Two-electron density-matrix bounds for HOP⁻, (9e, 7o)

The model geometry is Cs, with these bond lengths in Å: P–O 1.77; O–H 0.96. Angle: H–O–P 103°. H is the Coulomb Hamiltonian of 9 electrons in the 7 natural orbitals of a ²A″ CASSCF/def2-SVP solution, with 8 inner orbitals (7 a′, 1 a″) kept full. This finite model is defined by its integrals in double precision, and its lower bounds say nothing about the continuum.

Orbitals (Cs labels; main atomic weights):
1 (a′): P 3s
2 (a″): O 2pπ
3 (a′): σ(O–H); O 2p 64%, H 1s 27%
4 (a′): σ(P–O); O 2p 68%, P 3p 22%
5 (a″): P 3pπ
6 (a′): σ*(P–O); P 3p 53%, O 2p 18%, non-valence 19%
7 (a′): σ*(O–H); H 1s 57%, O 2p 23%, non-valence 11%

The determinant Φ with occupations |2222100⟩ and unpaired spins up lies at −415.9369 hartree. E is H's lowest doublet eigenvalue, in millihartree (mEh) from there, and −E will be called the correlation energy. How closely does each positivity condition bound E, and what does it forbid?

Energy bounds are rounded outwards (lower ones down, upper ones up). The gaps and percentages that follow come from the printed numbers, and are rounded down where marked ≥.

⟨H⟩ is linear in the one- and two-electron density matrices (the moments), so its minimum under conditions that every state obeys is a lower bound, here certified in interval arithmetic. The minimizing moments are called the optimum. With annihilators a, occupations n = a†a and their total N, ⟨B†B⟩ ≥ 0 for any linear combination B of monomials aa (D), a†a† (Q) or a†a (G). For aaa (T1) or a†aa (T2), the three-electron terms cancel in ⟨B†B + BB†⟩ ≥ 0. With S_z = S = 1/2, the sum rules are ⟨X(N↑ − 5)⟩ = ⟨X(N↓ − 4)⟩ = ⟨XS₊⟩ = 0 for X = 1 or a†a. They fix 10 ↑↑, 20 ↑↓ and 6 ↓↓ electron pairs, and 1, 6 and 3 hole pairs. The 923 distinct moments fill blocks of these sizes.
operators | A′ | A″
D, Q, ΔS_z = 0 | 29 | 20
D, Q, ΔS_z = ±1 | 11 | 10
G, ΔS_z = 0 | 58 | 40
G, ΔS_z = ±1 | 29 | 20
T1, ΔS_z = ±1/2 | 75 | 72
T1, ΔS_z = ±3/2 | 15 | 20
T2, ΔS_z = ±1/2 | 260 | 230
T2, ΔS_z = ±3/2 | 75 | 72

H couples Φ by V = 166 mEh to a function with occupations |2220120⟩ that lies Δ = 1622 above it, so those two alone reach about Δ/2 − √(V² + Δ²/4) = −17. Full CI (240 ²A″ functions) gives a state Ψ with the leading weights |2222100⟩ 0.971, |2220120⟩ 0.0078, |2202102⟩ 0.0072, |2211111⟩ 0.0053, |2121210⟩ 0.0032, |2211102⟩ 0.0013 and occupations 1.999, 1.995, 1.975, 1.971, 1.005, 0.029, 0.025. Ψ proves E ≤ −61.6580 and is numerically exact, so a lower bound's gap to that is its own slack. Among cheaper upper bounds, CISD (73 functions) gives −60.10, CISDT (170 functions) gives −60.52 and CISDTQ (231 functions) gives −61.6438, with excitations counted by orbital occupations.

In the ladder, Pauli caps each spin orbital at one electron. An eigenvalue is the least value of a condition's mean square over B with coefficients of norm 1, and the last column has those below −10⁻⁵ of the next two conditions, at each optimum.
conditions | E ≥ | gap | gap over −E | seconds | eigenvalues
D | −6675 | 6613.342 | 10726% | 0.6 | Q −3.5, G −16
D+Pauli | −4689 | 4627.342 | 7505% | 0.2 | Q −1.0, G −6.4
DQ | −281 | 219.342 | 356% | 0.4 | G −0.61, T1 −0.17
DG | −69.01 | 7.352 | 12% | 1.1 | Q −0.015, T1 −0.013
DQG | −64.26 | 2.602 | 4.2% | 0.7 | T1 −0.0020, T2 −0.0031
DQG+T1 | −62.849 | 1.191 | 1.9% | 1.5 | T2 −0.00079
DQG+T2 | −61.8042 | 0.1462 | 0.24% | 11 | –
DQG+T1+T2 | −61.8035 | 0.1455 | 0.24% | 9.6 | –

D alone lets orbital 1 [P 3s] hold 4.39 electrons, and Pauli closes 30% of the D gap.

The D+Pauli optimum violates Q, for example on orbitals 1 [P 3s] and 5 [P 3pπ]. For B = a†₁↑a†₅↑, B†B = (1−n₁↑)(1−n₅↑) = 1 − n₁↑ − n₅↑ + n₁↑n₅↑ has the rounded mean 0.000 in Ψ, but −0.912 in that optimum. In all, Q closes 95% of the D+Pauli gap. Imposing this inequality alone gives E ≥ −4505, or 4.2% of the gain from Q. All of Q on these 2 orbitals gives E ≥ −3607, or 25% of that gain.

The DQ optimum violates G, for example on orbitals 3 [σ(O–H)], 4 [σ(P–O)], 6 [σ*(P–O)] and 7 [σ*(O–H)]. Take B₁ = a†₆↓a₄↓, B₂ = a†₆↑a₄↑ and B₃ = a†₃↓a₇↓.
rounded mean of | Ψ | DQ
B₁†B₁ = n₄↓(1−n₆↓) = n₄↓ − n₄↓n₆↓ | 0.984 | 0.927
B₂†B₂ = n₄↑(1−n₆↑) = n₄↑ − n₄↑n₆↑ | 0.984 | 0.927
B₃†B₃ = (1−n₃↓)n₇↓ = n₇↓ − n₃↓n₇↓ | 0.011 | 0.070
B₁†B₂ = a†₄↓a₆↓a†₆↑a₄↑ = −a†₄↓a†₆↑a₆↓a₄↑ | 0.004 | 0.001
B₁†B₃ = a†₄↓a₆↓a†₃↓a₇↓ = −a†₃↓a†₄↓a₇↓a₆↓ | 0.031 | 0.254
B₂†B₃ = a†₄↑a₆↑a†₃↓a₇↓ = −a†₃↓a†₄↑a₇↓a₆↑ | 0.041 | 0.243
For B = B₁ + B₂ − 3B₃, the last column gives ⟨B†B⟩ = 0.927 + 0.927 + 9×0.070 + 2×0.001 − 6×0.254 − 6×0.243 = −0.496, against 1.643 in Ψ. In all, G closes 99% of the DQ gap. Imposing this 3×3 block alone gives E ≥ −272, or 4.2% of the gain from G. All of G on these 4 orbitals gives E ≥ −150.2, or 60% of that gain.

The DG optimum violates Q, for example on orbitals 1 [P 3s], 4 [σ(P–O)] and 6 [σ*(P–O)]. Take B₁ = a†₆↑a†₆↓, B₂ = a†₄↑a†₄↓ and B₃ = a†₁↑a†₁↓.
rounded mean of | Ψ | DG
B₁†B₁ = (1−n₆↑)(1−n₆↓) = 1 − n₆↑ − n₆↓ + n₆↑n₆↓ | 0.981 | 0.979
B₂†B₂ = (1−n₄↑)(1−n₄↓) = 1 − n₄↑ − n₄↓ + n₄↑n₄↓ | 0.009 | 0.008
B₃†B₃ = (1−n₁↑)(1−n₁↓) = 1 − n₁↑ − n₁↓ + n₁↑n₁↓ | 0.000 | 0.001
B₁†B₂ = a₆↓a₆↑a†₄↑a†₄↓ = a†₄↑a†₄↓a₆↓a₆↑ | −0.088 | −0.096
B₁†B₃ = a₆↓a₆↑a†₁↑a†₁↓ = a†₁↑a†₁↓a₆↓a₆↑ | −0.017 | −0.050
B₂†B₃ = a₄↓a₄↑a†₁↑a†₁↓ = a†₁↑a†₁↓a₄↓a₄↑ | 0.001 | −0.001
For B = B₁ + 5B₂ + 5B₃, the last column gives ⟨B†B⟩ = 0.979 + 25×0.008 + 25×0.001 − 10×0.096 − 10×0.050 − 50×0.001 = −0.306, against 0.206 in Ψ. In all, Q closes 65% of the DG gap. Imposing this 3×3 block alone gives E ≥ −68.26, or 16% of the gain from Q. All of Q on these 3 orbitals gives E ≥ −68.15, or 18% of that gain.

The DQG optimum violates T1, for example on orbitals 3 [σ(O–H)], 4 [σ(P–O)] and 7 [σ*(O–H)]. For B = a₇↓a₄↓a₃↓ (braces are anticommutators), {B†, B} = n₃↓n₄↓n₇↓ + (1−n₃↓)(1−n₄↓)(1−n₇↓) = 1 − n₃↓ − n₄↓ − n₇↓ + n₃↓n₄↓ + n₃↓n₇↓ + n₄↓n₇↓ has the mean 0.0002 in Ψ, but −0.0007 in that optimum. In all, T1 closes 54% of the DQG gap. Imposing this inequality alone gives E ≥ −64.23, or 2.1% of the gain from T1. All of T1 on these 3 orbitals gives E ≥ −64.19, or 5.0% of that gain.

The DQG optimum violates T2, for example on orbitals 3 [σ(O–H)], 4 [σ(P–O)], 6 [σ*(P–O)] and 7 [σ*(O–H)]. Take B₁ = a†₇↑a₆↓a₃↓ and B₂ = a†₇↑a₇↓a₄↓.
rounded mean of | Ψ | DQG
{B₁†, B₁} = n₃↓n₆↓(1−n₇↑) + (1−n₃↓)(1−n₆↓)n₇↑ = n₇↑ + n₃↓n₆↓ − n₃↓n₇↑ − n₆↓n₇↑ | 0.0182 | 0.0186
{B₂†, B₂} = n₄↓(1−n₇↑)n₇↓ + (1−n₄↓)n₇↑(1−n₇↓) | 0.0039 | 0.0027
{B₁†, B₂} = [(1−n₇↑) + n₇↑]a†₃↓a†₆↓a₇↓a₄↓ = a†₃↓a†₆↓a₇↓a₄↓ | 0.0082 | 0.0087
In the last column the cross term's size exceeds the Cauchy–Schwarz limit √(0.0186×0.0027) = 0.0071. For B = B₁ − 2B₂, ⟨B†B + BB†⟩ = 0.0186 + 4×0.0027 − 4×0.0087 = −0.0054, against 0.0010 in Ψ. In all, T2 closes 94% of the DQG gap. Imposing this 2×2 block alone gains next to nothing. All of T2 on these 4 orbitals gives E ≥ −63.256, or 41% of the gain from T2.

The DQG+T1 optimum violates T2, for example on orbitals 1 [P 3s], 2 [O 2pπ] and 6 [σ*(P–O)]. Take B₁ = a†₆↓a₂↑a₁↓ and B₂ = a†₁↑a₆↑a₂↑.
rounded mean of | Ψ | DQG+T1
{B₁†, B₁} = n₁↓n₂↑(1−n₆↓) + (1−n₁↓)(1−n₂↑)n₆↓ = n₆↓ + n₁↓n₂↑ − n₁↓n₆↓ − n₂↑n₆↓ | 0.98542 | 0.98503
{B₂†, B₂} = (1−n₁↑)n₂↑n₆↑ + n₁↑(1−n₂↑)(1−n₆↑) | 0.00052 | 0.00034
{B₁†, B₂} = −[n₂↑ + (1−n₂↑)]a†₁↑a†₁↓a₆↓a₆↑ = −a†₁↑a†₁↓a₆↓a₆↑ | 0.01669 | 0.02110
In the last column the cross term's size exceeds the Cauchy–Schwarz limit √(0.98503×0.00034) = 0.01830. For B = B₁ − 36B₂, ⟨B†B + BB†⟩ = 0.98503 + 1296×0.00034 − 72×0.02110 = −0.09353, against 0.45766 in Ψ. In all, T2 closes 88% of the DQG+T1 gap. Imposing this 2×2 block alone gains next to nothing. All of T2 on these 3 orbitals gives E ≥ −62.847, or 0.2% of the gain from T2.

The optima's moments, here and above, are uncertified. In this selection, n with no arrow counts both spins, and S is an orbital's spin.
rounded mean of | Ψ | DQG+T1+T2 | DQG+T1 | DQG | DQ
n₁ | 1.999 | 1.999 | 1.998 | 1.998 | 1.991
n₂ | 1.995 | 1.995 | 1.994 | 1.993 | 1.856
n₃ | 1.975 | 1.975 | 1.975 | 1.974 | 1.860
n₄ | 1.971 | 1.971 | 1.970 | 1.970 | 1.860
n₅ | 1.005 | 1.005 | 1.006 | 1.006 | 1.144
n₆ | 0.029 | 0.029 | 0.030 | 0.031 | 0.145
n₇ | 0.025 | 0.026 | 0.027 | 0.027 | 0.143
a†₆↑a†₆↓a₄↓a₄↑ | −0.088 | −0.088 | −0.090 | −0.091 | −0.228
a†₇↑a†₇↓a₃↓a₃↑ | −0.085 | −0.085 | −0.086 | −0.090 | −0.223
a†₇↑a†₇↓a₄↓a₄↑ | −0.018 | −0.018 | −0.018 | −0.023 | −0.034
S₄·S₆ | −0.006 | −0.006 | −0.006 | −0.006 | −0.001
S₃·S₇ | −0.004 | −0.004 | −0.004 | −0.004 | 0.000

So −61.8035 ≤ E ≤ −61.6580. CISD provably holds at least 60.10/64.26 ≥ 93.5% of the correlation energy by DQG, and 60.10/61.8035 ≥ 97.2% by DQG+T1+T2.